Temple and Schur bounds for Cu₃Ni as a butterfly

Sites 1, 3, 4 are Cu²⁺ (s = 1/2); site 2 is Ni²⁺ (s = 1). H = Σ J Sᵢ·Sⱼ over 5 bonds (model values, cm⁻¹):
J = 40 on 1–3, 2–3, 2–4
J = 30 on 1–2, 1–4
Bound E(S), the lowest energy of total spin S, and find the ground state's spin.

Bounds are rounded outwards (lower ones down, upper ones up), and the squared elements w and the terms of Schur's sum are rounded up. Errors and differences come from the printed numbers.

With S(…) summing spins, H is H₀ = 30 S₁·S₂ + 40 S(1,2)·S(3,4) plus V = −10 S₁·S₄. If S(1,2) and S(3,4) have spins a and b, H₀ has Kambe's levels ε = −5 a(a+1) − 20 b(b+1) + 20 S(S+1) − 41.25. Also −10 S₁·S₄ ≥ −10×(1/2)×(1/2) = −2.5.

By Weyl, a sector's nth level is at least its nth ε − 2.5; ρ is this bound for n = 2. Its first Kambe state has ⟨H⟩ = η ≥ E, where each bond of V adds J × projection factors × the dot product of the groups it joins. V's squared elements w to other states follow from 6j symbols, and only nonzero ones are listed. Temple gives E ≥ η − Σw/(ρ − η) if η < ρ. The Schur complement gives E ≥ L if L < ρ and Σ w/(ε − 2.5 − L) ≤ η − L.

S = 1/2, 3 multiplets: (a, b) = (3/2, 1) at ε = −85, (1/2, 1) at −70, (1/2, 0) at −30.
  η = −85 − 10×(1/3)×(1/2)×(−5/2) = −485/6, between −80.83334 and −80.83333, and ρ = −72.5.
  To (1/2, 1) at −70: w = 10²×1/18 < 5.5556
  To (1/2, 0) at −30: w = 10²×1/6 < 16.667
  Temple: E ≥ −80.83334 − 22.2226/8.33333 ≥ −83.501.
  Schur: L = −81.771 works, as 5.5556/9.271 + 16.667/49.271 ≤ 0.59925 + 0.33828 = 0.93753 ≤ 0.93766.

S = 3/2, 3 multiplets: (a, b) = (3/2, 1) at ε = −25, (1/2, 1) at −10, (3/2, 0) at 15.
  η = −25 − 10×(1/3)×(1/2)×(−1) = −70/3, between −23.3334 and −23.3333, and ρ = −12.5.
  To (1/2, 1) at −10: w = 10²×5/36 < 13.89
  To (3/2, 0) at 15: w = 10²×5/48 < 10.42
  Temple: E ≥ −23.3334 − 24.31/10.8333 ≥ −25.578.
  Schur: L = −24.748 works, as 13.89/12.248 + 10.42/37.248 ≤ 1.1341 + 0.2798 = 1.4139 ≤ 1.4146.

Diagonalization certifies −81.6614 ≤ E(1/2) ≤ −81.6613. Errors from that upper end, relative to η − E ≈ −80.83333 + 81.6613 = 0.82797, with Schur and Ritz keeping the lowest Kambe states exactly:
  Weyl: ≥ −87.5 (705%)
  Temple: ≥ −83.501 (222%)
  1 state: ≥ −81.771 (13%), ≤ −80.83333 (100%)
  2 states: ≥ −81.675 (1.7%), ≤ −81.403 (31%)
With the true second level, about −71.2275, in place of ρ, Temple's formula would give −80.83333 − 22.2226/9.60583 ≈ −83.147, an error of 179%.

For other spins Weyl gives E(5/2) ≥ 72.5 from (3/2, 1). So S = 1/2 is lowest, by between −24.748 + 81.6613 = 56.9133 and −23.3333 + 81.6614 = 58.3281 cm⁻¹.